A ring of 17 squares around 2/5 of a flux quantum

· A B C D
E F ○ ○ G
H ○ ○ I J
K L ○ M ·
N O P Q ·

A flux f = 2/5 threads the hole ○, and the lettered unit squares are field-free, with Neumann walls. Bound the lowest eigenvalue λ₁ of the continuum magnetic Laplacian.

Bounds, including those on the difference between two levels, are rounded outwards (lower ones down, upper ones up). Gaps and that difference come from the printed bounds.

For an upper bound, let ψ have constant modulus, and let its phase change only across the strips from the hole to the outside: B, C, G, H, M and P of length 1; AF, EF, IJ, KL and LO of length 2; IMQ of length 3. They cross at right angles in F, I, L and M, and add like resistors, to Σ1/length = 53/6, so λ₁ ≤ (4π/5)²/(17×53/6) ≤ 0.0421.

From below, split ψ into its means on the squares and a remainder, which costs at least π². That gives 1/λ₁ ≤ 1/a + 1/π², where a is the lowest level of the squares' graph Laplacian, with the phase 4π/5 on OP. Less 0.0243, that matrix has these Gaussian pivots:

square | neighbours | diagonal | pivot
A | B F | 1.9757 | 1.976
B | A C | 1.9757 | 1.470
C | B D | 1.9757 | 1.295
D | C G | 1.9757 | 1.204
E | F H | 1.9757 | 1.976
F | A E | 1.9757 | 0.639
G | D J | 1.9757 | 1.068
H | E K | 1.9757 | 1.040
I | J M | 1.9757 | 1.976
J | G I | 1.9757 | 0.508
K | H L N | 2.9757 | 1.965
L | K O | 1.9757 | 1.467
M | I Q | 1.9757 | 0.948
N | K O | 1.9757 | 1.278
O | L N P | 2.9757 | 0.858
P | O Q | 1.9757 | 0.810
Q | M P | 1.9757 | 0.00072

All 17 are positive, so a > 0.0243 and λ₁ ≥ 0.0242. On Crouzeix–Raviart triangles of diameter h:

h | edges | Liu's bound | linear Ritz | gap/Ritz | time
1 | 118 | 0.0281 | 0.0362 | 22% | 10 ms
1/2 | 440 | 0.0299 | 0.0331 | 9.7% | 20 ms
1/4 | 1696 | 0.0307 | 0.0321 | 4.4% | 40 ms
1/8 | 6656 | 0.03109 | 0.03160 | 1.6% | 0.1 s

Given Liu's bound on a higher level, Lehmann–Goerisch with quartic elements encloses two.

f | graph bound | given | λ₁ | λ₂ | strips' bound
1/12 | 0.00106 | λ₃ ≥ 0.23 | 0.001381 to 0.001382 | 0.1632 to 0.1634 | π²/5406 ≤ 0.00183
1/6 | 0.00428 | λ₃ ≥ 0.263 | 0.005520 to 0.005521 | 0.1368 to 0.1369 | 2π²/2703 ≤ 0.00731
1/4 | 0.00962 | λ₃ ≥ 0.298 | 0.01239 to 0.01240 | 0.1117 to 0.1118 | 3π²/1802 ≤ 0.0165
1/3 | 0.0169 | λ₃ ≥ 0.333 | 0.02193 to 0.02194 | 0.08897 to 0.08899 | 8π²/2703 ≤ 0.0293
2/5 | 0.0242 | λ₃ ≥ 0.359 | 0.03133 to 0.03134 | 0.07275 to 0.07276 | 96π²/22525 ≤ 0.0421
5/12 | 0.0262 | λ₃ ≥ 0.365 | 0.03387 to 0.03388 | 0.06904 to 0.06905 | 25π²/5406 ≤ 0.0457
1/2 | 0.0339 | λ₃ ≥ 0.381 | 0.04407 to 0.04408 | 0.05616 to 0.05617 | 6π²/901 ≤ 0.0658

At f = 1/2 they avoid crossing by 0.0120 to 0.0121, and the lower quartic state has these probabilities, in percent and uncertified:

   ·  4.1  2.0  0.4 <0.1
 7.5  5.8    ○    ○  0.5
 9.3    ○    ○  3.0  1.7
10.9 11.1    ○  5.1    ·
11.4 10.8  9.1  7.3    ·